Deep tunnelling of GeD₃ in vinylgermane

The GeD₃ group of vinylgermane (SMILES C=[CH][GeH3]) turns about its Ge–C bond. In cm⁻¹, on 2π-periodic functions,

H = −2.9 d²/dφ² + V, V = 429(1 − cos 3φ)/2.

V was fitted to MP2/def2-TZVPP energies along a relaxed scan, and F = 2.9 comes from the reduced moment of inertia; the rounded numbers define H.

The ground state, of energy E₀, has period 2π/3. The lowest level whose state gains a phase exp(2πi/3) over that angle lies higher by δ. Bound δ without subtracting two energies. All claims are about this model, not about experiment.

Bounds on E₀, δ and the integrals M and R are rounded outwards (lower ones down, upper ones up), but the tabulated q± and ψ± to the nearest. Ratios, percentages and bounds on δ come from the printed numbers.

Put θ = 3φ, let ψ be the ground state, and write M = ∫ψ² dθ and R = ∫ψ⁻² dθ over one period. Write the other state as fψ, with f(θ + 2π) = exp(2πi/3)f(θ). Then δ = min 26.1∫ψ²|f′|²/∫ψ²|f|². Over any period f changes by √3|f|, so by Cauchy–Schwarz 3|f|² ≤ R∫ψ²|f′|², and δ ≥ 78.3/(MR). Since it is one cosine, V rises all the way from θ = 0 to π, and ψ falls. Now try f = 1 + (exp(2πi/3) − 1)t, with t(θ) = R⁻¹∫₀^θ ψ⁻². It has |f|² = 1 − 3t(1 − t), and ψ²t ≤ θ/R up to π, so ∫ψ²|f|² ≥ M − 3π²/R and δ ≤ 78.3/(MR − 3π²).

A rough E₀ is enough. With c = cos θ, exp(1.9c) has local energy 120.279 − 164.91c + 94.221c² ≥ 48.1, which is Barta's lower bound. The state cos^8(θ/2) has ⟨c⟩ = 8/9 and energy 26.1·8²/60 + 429/18 ≈ 27.84 + 23.83. So 48.1 ≤ E₀ ≤ 51.7.

Start at the barrier top with ψ = 1, ψ′ = 0, and follow ψ″ = qψ, q = (V − E₀)/26.1, into the well. By Sturm's comparison a larger q makes ψ larger. On 4 steps of 45°, use q₊ = (max V − 48.1)/26.1 or q₋ = (min V − 51.7)/26.1, with values of ψ± at each step's end:

θ | V | q₋ | q₊ | ψ₋ | ψ₊
180° to 135° | 429.0 to 366.2 | 12.05 | 14.59 | 7.67 | 10.1
135° to 90° | 366.2 to 214.5 | 6.238 | 12.19 | 64.6 | 163
90° to 45° | 214.5 to 62.8 | 0.4263 | 6.375 | 207 | 1410
45° to 0° | 62.8 to 0.0 | −1.981 | 0.5642 | held | 4640

The first entries are cosh(3.471π/4) and cosh(3.820π/4). ψ₋ is held constant from the step on which it would turn down, since the true ψ keeps rising. Integrating exactly, M ≤ 2∫ψ₊² ≤ 1.57×10⁷ and R ≤ 2∫ψ₋⁻² ≤ 0.578, which already proves δ ≥ 8.62×10⁻⁶ cm⁻¹. The table refines the steps, and its starred rows use 51.22 ≤ E₀ ≤ 51.221, from 11 plane waves and a Schur complement.

steps | M | R | δ | upper/lower | time
4 | [98900, 1.57×10⁷] | [0.523, 0.578] | [8.62×10⁻⁶, 0.00152] | 180 | 1 ms
20 | [1020000, 3070000] | [0.5250, 0.5312] | [4.80×10⁻⁵, 0.000147] | 3.1 | 2 ms
100 | [1510000, 2120000] | [0.5258, 0.5291] | [6.98×10⁻⁵, 9.87×10⁻⁵] | 1.41 | 7 ms
500 | [1630000, 1970000] | [0.5260, 0.5288] | [7.51×10⁻⁵, 9.14×10⁻⁵] | 1.22 | 40 ms
2500 | [1660000, 1940000] | [0.5261, 0.5288] | [7.63×10⁻⁵, 8.97×10⁻⁵] | 1.18 | 200 ms
2500* | [1692000, 1706000] | [0.528356, 0.528384] | [8.686×10⁻⁵, 8.759×10⁻⁵] | 1.0084 | 200 ms
20000* | [1698000, 1699800] | [0.5283680, 0.5283721] | [8.7181×10⁻⁵, 8.7278×10⁻⁵] | 1.0011 | 1.4 s

At 2500 steps the rough E₀ accounts for 95% of ln(upper/lower). In the end E₀ is known to 0.001 cm⁻¹ and δ to 9.7×10⁻⁸, or 0.11% of itself; subtraction would need both levels to 10 digits (uncertified, it gives 8.7230×10⁻⁵). Half a tunnelling period of the GeD₃ group in vinylgermane is about 1.9×10⁻⁷ s. Mathieu's deep-well formula 156.6·√(2/π)·s^(3/4)·exp(−4√s), with s = 429/26.1 ≈ 16.4368, gives 9.24×10⁻⁵, or 1.06 times the lower bound.

Gaps and ratios use the printed bounds unless stated. Intermediate decimals and uncertified values are each rounded from full precision. The final bounds are the row with 20000 steps, and the worked staircase is the first row.